Temple's bound with a proved gap for an 11-site piece of the triangular lattice in the Hubbard model

The sites, with one orbital each, lie on a triangular grid:

 1   2   3   4
   5   6   7   8
     9
  10  11

The 18 nearest-neighbour bonds are 1–2–3–4, 5–6–7–8, 9–10–11, 1–5, 2–5, 2–6, 3–6, 3–7, 4–7, 4–8, 5–9, 6–9 and 9–11. The Hamiltonian is H = −t Σ hᵢⱼ + U Σ nᵢ↑nᵢ↓, where hᵢⱼ = Σσ (c†ᵢσ cⱼσ + h.c.) hops along a bond. Here t = −1 and U = 2, so energies are in units of |t|.

With four electrons and total spin 0, this finite lattice model has 1,210 multiplets, with energies E₀ ≤ E₁ ≤ …. We bound E₀ from both sides, using only products of the Hamiltonian with vectors.

Bounds are rounded outwards: lower ones (including Temple's ρ) down, and upper ones (the mean energies) up. Differences and percentages come from the printed numbers.

Temple's inequality says that a state with mean energy m and variance σ² gives E₀ ≥ m − σ²/(ρ − m), provided that m < ρ ≤ E₁. It follows from ⟨(H − E₀)(H − ρ)⟩ ≥ 0. A Ritz value for E₁ is an upper bound, so it can't serve as ρ. But the repulsion is positive, so no level Eⱼ falls as U grows, and at U = 0 all are known. The one-electron levels are −2.0735, −1.8643, −1.6489, −1 (twice), −0.8049, 0.0543, 0.4541, 1.7770, 2.4017 and 3.7046. Listing their occupations from the lowest up, the free singlets begin:

level | occupations | energy
E₀ | 22 | −7.8756
E₁ | 211 | −7.6602
E₂ | 121 | −7.4510
E₃ | 202 | −7.4448
E₄ | 112 | −7.2356
E₅ | 022 | −7.0264

The free E₁ gives ρ = −7.661, but at U = 2 the best trial state has m = −7.1572092, which is above it. So start from E₅ ≥ −7.027 and raise U in steps, with the start and the steps planned from the numerical low spectrum up to the final U. Eⱼ ≥ x means that at most j levels lie below x, so finding i of them in a window under x leaves at most j − i below the window, there and at all larger U. Residuals verify each value to 10⁻⁴ (0.03 s in all, without the planning).

U | known | eigenvalues found below that | conclusion
0.4 | E₅ ≥ −7.027 | −7.0451 | E₄ ≥ −7.046
0.8 | E₄ ≥ −7.046 | −7.0604, −7.0910 | E₂ ≥ −7.092
1.6 | E₂ ≥ −7.092 | −7.1064 | E₁ ≥ −7.107

So ρ = −7.107 is valid at U = 2, whereas such a chain from E₂ or E₄ is estimated to end near −7.47 or −7.29. The trial states are Lanczos vectors grown from the free ground singlet, which has Σ⟨nᵢ↑nᵢ↓⟩ = 0.001 + 0.075 + 0.139 + 0.044 + 0.023 + 0.201 + 0.038 + 0.008 + 0.035 + 2×0.0004 ≈ 0.565, and so m ≈ −7.8756 + 2×0.565. The tridiagonal matrix begins with −6.75, −0.89, 1.03, 2.23, 4.49 on its diagonal and 1.21, 3.41, 4.17, 5.15 beside it. Lehmann's bound is Temple's for the vector of the same Krylov space that makes it highest. Widths are shares of the 0.412 that m gains in all.

Lanczos steps | m ≥ E₀ | σ² | ρ − m | Temple | width | Lehmann | width
0 | −6.745 | 1.47 | −0.362 | no bound | – | no bound | –
1 | −6.986 | 0.441 | −0.121 | no bound | – | no bound | –
2 | −7.055 | 0.189 | −0.052 | no bound | – | no bound | –
3 | −7.084 | 0.112 | −0.023 | no bound | – | no bound | –
4 | −7.098 | 0.0594 | −0.009 | no bound | – | no bound | –
6 | −7.1155 | 0.0352 | 0.0085 | −11.3 | 1016% | −9.36 | 545%
8 | −7.129 | 0.0236 | 0.022 | −8.21 | 262% | −7.53 | 97%
10 | −7.1379 | 0.0226 | 0.0309 | −7.87 | 178% | −7.31 | 42%
12 | −7.1465 | 0.0166 | 0.0395 | −7.57 | 103% | −7.233 | 21%
15 | −7.1532 | 0.00650 | 0.0462 | −7.30 | 36% | −7.186 | 8.0%
20 | −7.1569 | 0.000824 | 0.0499 | −7.174 | 4.2% | −7.1630 | 1.5%
25 | −7.15720 | 0.000028 | 0.05020 | −7.15776 | 0.14% | −7.15743 | 0.056%
30 | −7.1572092 | 0.0000014 | 0.0502092 | −7.157238 | 0.0070% | −7.157221 | 0.0029%

Taking E₀ ≈ −7.1572092, after 15 steps the upper bound is off by 0.0040 and Temple's by 0.14. The inequality allows the admixed states to sit at ρ, 0.0502 above E₀, while their typical excitation energy σ²/(m − E₀) is 0.00650/0.0040 ≈ 1.6. The numerical E₁ ≈ −7.010 in place of ρ would narrow Temple's last bracket by a factor of 2.93. Temple's last bound is −7.157238, and Lehmann's best gives −7.157221 ≤ E₀ ≤ −7.1572092. This singlet is nondegenerate, with the next at least 0.0502092 higher.